Choosing moments to bound the energy of p-xylylene in the Pariser–Parr–Pople model

The molecule is C₈H₈, with the SMILES C=C1C=CC(=C)C=C1. Its eight carbons, numbered in that order, have one π orbital each, and the eight bonds are 1–2–3–4–5–6, 7–8, 2–8 and 5–7. The Hamiltonian is H = −Σ tᵢⱼhᵢⱼ + U Σ nᵢ↑nᵢ↓ + Σ Vᵢⱼ(nᵢ − 1)(nⱼ − 1), where hᵢⱼ = Σσ (c†ᵢσ cⱼσ + h.c.) hops along a bond. The hopping tᵢⱼ is 2.2 eV on 2–3, 2–8, 4–5 and 5–7, and 2.6 eV on the other bonds, with U = 11.13 eV. The geometry is idealized as flat, with bonds of 1.4 Å, regular rings and radial bonds from the rings. The last sum has each pair of atoms once. At r Å apart, Vᵢⱼ is the Mataga–Nishimoto form U/(1 + Ur/14.4) rounded to 0.01 eV, which at the shortest distances gives 5.35 eV at 1.40 Å, 3.87 eV at 2.425 Å and 3.52 eV at 2.80 Å.

E₀ is the lowest energy of this finite lattice model with eight π electrons. Which of 11 families of constraints raise a lower bound on it most cheaply?

Bounds are rounded outwards (lower ones down, upper ones up). Unless stated otherwise, gaps and percentages come from the printed numbers.

The Hückel levels are ±5.135, ±3.510, ±2.600 and ±0.975 eV, so eight free electrons close a shell below a gap of 1.950 eV, at a total of −24.44 eV. With the interaction, the best determinant found, which breaks spin symmetry with |n↑ − n↓| up to 0.70, gives E₀ ≤ −13.0709 eV, and a Lanczos vector of spin 0 over 4900 determinants gives E₀ ≤ −14.9413 eV. Their difference, 1.8704 eV, serves as the correlation energy.

A ground state makes the matrix ⟨A†B⟩ positive semidefinite for A, B in any list of operators, and has ⟨A†(Σnᵢ − 8)⟩ = 0, so the least ⟨H⟩ under these conditions is a lower bound. The first list has 1, cᵢσ, nᵢ, nᵢ↑nᵢ↓, cᵢ↑cᵢ↓, the spins Sᵢ and their adjoints. Averaging over spin rotations, particle–hole conjugation and the four permutations of the atoms that preserve H leaves 54 unknown moments, and the bound is −24.4405 eV, which up to rounding is no better than dropping the interaction. No state has the optimal moments found. They make atom 2 empty, single and double with probabilities p₀ = 0.000, p₁ = 1.000 and p₂ = 0.000, for which Cauchy–Schwarz limits √(⟨h₁₂⟩² + ⟨h₂₃⟩² + ⟨h₂₈⟩²) to √(8p₁)(√p₀ + √p₂) = 0.00, yet they have √(1.639² + 0.797² + 0.797²) = 1.99.

At atom 2 the equations of motion are
  [c₂↑, H] = −2.6c₁↑ − 2.2c₃↑ − 2.2c₈↑ + 11.13n₂↓c₂↑ + φc₂↑,
  [n₂↓c₂↑, H] = 11.13n₂↓c₂↑ + φn₂↓c₂↑ − 2.6(n₂↓c₁↑ − S⁻₂c₁↓ + c†₁↓c₂↑c₂↓) − 2.2(n₂↓c₃↑ − S⁻₂c₃↓ + c†₃↓c₂↑c₂↓) − 2.2(n₂↓c₈↑ − S⁻₂c₈↓ + c†₈↓c₂↑c₂↓),
where φ = 5.35(n₁ − 1) + 5.35(n₃ − 1) + 5.35(n₈ − 1) + 3.87(n₄ − 1) + … is the potential of the other atoms.
They suggest some of these 11 candidates, each taken together with adjoints, spin-rotated images and i ↔ j:
- Hubbard operators: nᵢ↓cᵢ↑ on the 8 atoms
- singlet pairs: cᵢ↑cⱼ↓ − cᵢ↓cⱼ↑ on the 8 bonds
- triplet pairs: cᵢ↑cⱼ↑ on the 8 bonds
- spin-dressed electrons: Sᶻᵢcⱼ↑ + S⁻ᵢcⱼ↓ on the 8 bonds
- charge-dressed electrons: nᵢcⱼ↑ on the 8 bonds
- spin-3/2 operators: S⁺ᵢcⱼ↓ on the 8 bonds
- distant spin dressings: Sᶻᵢcₖ↑ + S⁻ᵢcₖ↓ on the 10 pairs i, k two bonds apart
- distant charge dressings: nᵢcₖ↑ on the 10 pairs i, k two bonds apart
- three-site operators: the spin-½ parts of c†cc, one factor per atom, on the 10 connected triples
- four-site density matrices: ρ ⪰ 0 on the 12 connected sets of four
- stationarity conditions: ⟨[H, A†B]⟩ = 0, true of any eigenstate, for A and B of the form cᵢ↑ or nᵢ↓cᵢ↑

Each round tries every candidate left. The table gives the share of the remaining gap that it closes, and in brackets the moments that it adds. Of those that close at least 2% and a third of the round's largest share, the best per added moment is kept. A row ends when its family is kept. We stop after six rounds. Figures for sets whose bounds aren't printed use unrounded values.

candidate | round 1 | round 2 | round 3 | round 4 | round 5 | round 6
Hubbard operators | 78% (14)
singlet pairs | 47% (10) | 0% (10) | 0% (10) | 0% (7) | 0% (7) | 0% (7)
triplet pairs | 0% (10) | 0% (10) | 0% (10) | 0% (7) | 0% (7) | 0% (7)
spin-dressed electrons | 0% (32) | 26% (42) | 37% (61)
charge-dressed electrons | 58% (32) | 45% (42)
spin-3/2 operators | 0% (24) | 0% (21) | 0% (21) | 9% (13) | 11% (13) | <0.1% (4)
distant spin dressings | 0% (42) | 20% (57) | 21% (87) | 25% (107) | 44% (128)
distant charge dressings | 0% (42) | 23% (57) | 39% (76) | 46% (96)
three-site operators | 0% (215) | 8% (250) | 35% (323) | 49% (378) | 61% (435) | 55% (455)
four-site density matrices | 93% (1267) | 77% (1256) | 67% (1227) | 64% (1188) | 48% (1151) | 28% (1110)
stationarity conditions | 0% (16) | 0% (16) | 0% (15) | 0.3% (15) | 1% (14) | 1% (14)

round | added | moments | largest block | seconds for the kept set | E₀ ≥ | gap/correlation energy
1 | Hubbard operators | 68 | 6 | 0.09 | −17.0217 | 111%
2 | charge-dressed electrons | 110 | 11 | 0.1 | −16.0878 | 61%
3 | spin-dressed electrons | 171 | 16 | 0.2 | −15.6606 | 38%
4 | distant charge dressings | 267 | 21 | 0.3 | −15.3332 | 21%
5 | distant spin dressings | 395 | 26 | 0.6 | −15.1606 | 12%
6 | three-site operators | 850 | 41 | 2.8 | −15.0402 | 5.3%

The spin-dressed electrons work together with the Hubbard operators: they raise the bound by under 0.001 eV in round 1, but by 0.532 eV in round 2. Once the Hubbard operators are in, the gain from four-site density matrices falls from 8.838 eV to 1.604 eV. Leaving one family out of the final set multiplies its gap by 2.8 (Hubbard operators), 8.5 (charge-dressed electrons), 3.0 (spin-dressed electrons), 3.0 (distant charge dressings), 1.53 (distant spin dressings) and 2.2 (three-site operators).

Here are some uncertified moments of the optima found, beside the symmetry-averaged trial state's. Spin correlations are left out where the energy needn't fix them yet.

moment | round 1 | round 2 | round 6 | trial state
⟨n₁↑n₁↓⟩ | 0.082 | 0.092 | 0.117 | 0.121
⟨n₂↑n₂↓⟩ | 0.171 | 0.166 | 0.164 | 0.165
⟨n₃↑n₃↓⟩ | 0.145 | 0.142 | 0.149 | 0.150
⟨h₁₂⟩ | 1.329 | 1.361 | 1.462 | 1.503
⟨h₂₃⟩ | 0.899 | 0.828 | 0.709 | 0.678
⟨h₃₄⟩ | 1.449 | 1.478 | 1.545 | 1.563
⟨S₁·S₂⟩ | – | – | −0.406 | −0.422
⟨S₂·S₃⟩ | – | – | −0.105 | −0.093
⟨S₃·S₄⟩ | – | – | −0.432 | −0.437

With the multipliers checked in interval arithmetic, the families kept give −15.0402 ≤ E₀ ≤ −14.9413 eV.